Ground-state bootstrap of a soft mode with two components

On the whole of ℝ², with ħ = 1, H = ½(p_x² + p_y²) + V and
  V = 2(x² + y²) − (x² + y²)² − 0.25x²y² + 0.25(x² + y²)³.
Bound the ground energy E₀ on both sides.

Bounds, including derived ones, are rounded outwards (lower ones down, upper ones up). Widths and growth factors come from the printed numbers, and keep two significant digits.

Expanded, V = 0.25x⁶ + 0.75x⁴y² + 0.75x²y⁴ + 0.25y⁶ − x⁴ − 2.25x²y² − y⁴ + 2x² + 2y². The ground state is invariant under y → −y, x → −x and (x, y) → (y, x). The partial derivatives of V are
  V_x = 1.5x⁵ + 3x³y² + 1.5xy⁴ − 4x³ − 4.5xy² + 4x
  V_y = 1.5x⁴y + 3x²y³ + 1.5y⁵ − 4.5x²y − 4y³ + 4y
Stationarity, ⟨[H, O]⟩ = 0, gives
  O = xp_x: ⟨p_x²⟩ = 1.5⟨x⁶⟩ + 3⟨x⁴y²⟩ + 1.5⟨x²y⁴⟩ − 4⟨x⁴⟩ − 4.5⟨x²y²⟩ + 4⟨x²⟩
So E₀ = ⟨ε⟩, with ε = x⁶ + 3x⁴y² + 3x²y⁴ + y⁶ − 3x⁴ − 6.75x²y² − 3y⁴ + 4x² + 4y².

Every state has ⟨O†O⟩ ≥ 0, and the ground state also has ⟨O†[H, O]⟩ ≥ 0, as O cannot lower its energy. For O = ∂_x + W, with a polynomial W, these are ⟨P⟩ ≥ 0 and ⟨N⟩ ≥ 0, where
  P = xV_x + W² − W_x, N = ½V_xx − 2WV_x + 0.5|∇W|², and likewise in the other variables.

From below:
  O = ∂_x + 1.4x − 0.1x³ − 0.2xy²: P₁ = 1.51x⁶ + 3.04x⁴y² + 1.54x²y⁴ − 4.28x⁴ − 5.06x²y² + 6.26x² + 0.2y² − 1.4
  O = ∂_y + 1.4y − 0.2x²y − 0.1y³: P₂ = 1.54x⁴y² + 3.04x²y⁴ + 1.51y⁶ − 5.06x²y² − 4.28y⁴ + 0.2x² + 6.26y² − 1.4
  ε − 0.5P₁ − 0.5P₂ = 0.245x⁶ + 0.71x⁴y² + 0.71x²y⁴ + 0.245y⁶ − 0.86x⁴ − 1.69x²y² − 0.86y⁴ + 0.77x² + 0.77y² + 1.4
This equals 1.4 + Σ vᵀGv, where the positive pivots of G's Gaussian elimination show that it is a sum of squares:
  v = (xy², x³, x), G = [0.25, 0.23, −0.425; 0.23, 0.245, −0.43; −0.425, −0.43, 0.77], pivots ≈ 0.25, 0.033, 0.0020
  v = (y³, x²y, y), G = [0.245, 0.23, −0.43; 0.23, 0.25, −0.42; −0.43, −0.42, 0.77], pivots ≈ 0.25, 0.034, 0.0075
Hence E₀ ≥ 1.4.

From above:
  O = ∂_x + 2.2x: N₃ = −6.6x⁶ − 13.2x⁴y² − 6.6x²y⁴ + 21.35x⁴ + 24.3x²y² + 0.75y⁴ − 23.6x² − 2.25y² + 4.42
  O = ∂_y + 2.2y: N₄ = −6.6x⁴y² − 13.2x²y⁴ − 6.6y⁶ + 0.75x⁴ + 24.3x²y² + 21.35y⁴ − 2.25x² − 23.6y² + 4.42
  −ε − 0.28N₃ − 0.28N₄ = 0.848x⁶ + 2.544x⁴y² + 2.544x²y⁴ + 0.848y⁶ − 3.188x⁴ − 6.858x²y² − 3.188y⁴ + 3.238x² + 3.238y² − 2.4752
This equals −2.4752 + Σ vᵀGv:
  v = (xy², x³, x), G = [0.982, 0.7805, −1.719; 0.7805, 0.848, −1.594; −1.719, −1.594, 3.238], pivots ≈ 0.98, 0.23, 0.0011
  v = (y³, x²y, y), G = [0.848, 0.781, −1.594; 0.781, 0.983, −1.71; −1.594, −1.71, 3.238], pivots ≈ 0.85, 0.26, 0.020
Hence E₀ ≤ 2.4752.

Give weight 1 to x and y and weight 3 to each momentum. Both conditions, for all O up to a total weight, and stationarity, for products of two such O, form a semidefinite program in the moments. Its least and greatest ⟨H⟩ bound E₀, and its duals are checked exactly. The width between the bounds is relative to the zero-point energy, E₀ − min V ≈ 1.60.

constraints | free moments | lower | upper | width | seconds
⟨V⟩ with position moments only | 5 | −0.0001 | none | — | 0.03
weight 3, without ⟨O†[H, O]⟩ ≥ 0 | 5 | 1.41 | none | — | 0.03
weight 3 (12 operators) | 7 | 1.41 | 2.32 | 0.57 | 0.06
weight 4 (21 operators) | 12 | 1.545 | 1.79 | 0.15 | 0.1
weight 5 (33 operators) | 18 | 1.5939 | 1.613 | 0.012 | 0.1
weight 6 (51 operators) | 24 | 1.59551 | 1.59651 | 6.3×10⁻⁴ | 0.2
weight 7 (75 operators) | 33 | 1.59567095 | 1.595690 | 1.2×10⁻⁵ | 0.4
weight 8 (105 operators) | 42 | 1.59567133 | 1.59567163 | 1.9×10⁻⁷ | 0.6

Trial states give E₀ ≤ 1.5987 (Hartree product) and E₀ ≤ 1.59567148 (44 oscillator states a variable). The bootstrap's upper bound passes the first at weight 6.

With constraints left out at weight 6, each bound's distance from the opposite end of the best interval, [1.59567133, 1.59567148], grows by the factor in brackets:

restriction | lower | upper
momenta appear in no product | 1.5867 (×56) | 2.28 (×820)
no product of two momenta | 1.59501 (×4.1) | 1.5978 (×2.5)
no O above weight 3 mixes variables | 1.5863 (×58) | 1.665 (×83)
⟨O†O⟩ only without momenta | 1.47 (×780) | 1.683 (×100)
⟨O†[H, O]⟩ ≥ 0 only to weight 5, stationarity kept | 1.59515 (×3.2) | 1.6057 (×12)

The same constraints bound other means. The further columns are uncertified.

mean of | certified at weight 6 | a loose optimum at weight 3, without ⟨O†[H, O]⟩ ≥ 0 | Hartree product state
x² | [0.33750, 0.33838] | 0.43 | 0.34
x²y² | [0.11141, 0.11204] | 0.19 | 0.11
x⁴ | [0.3260, 0.3275] | 0.55 | 0.32
p_x² | [0.7466, 0.7478] | 0.58 | 0.75

The covariance of x² and y² is in [−0.0031, −0.0018], so they are anticorrelated. O = x − 0.03x³ − 0.01xy² has zero mean, ⟨O[H, O]⟩ ≤ 0.4678 and ⟨O²⟩ ≥ 0.3162, so E₁ − E₀ ≤ 1.480 (diagonalization gives 1.476). The harmonic approximation min V + ½Σω, with min V ≈ 0 and ω ≈ 2, 2, gives 2, which is provably too high.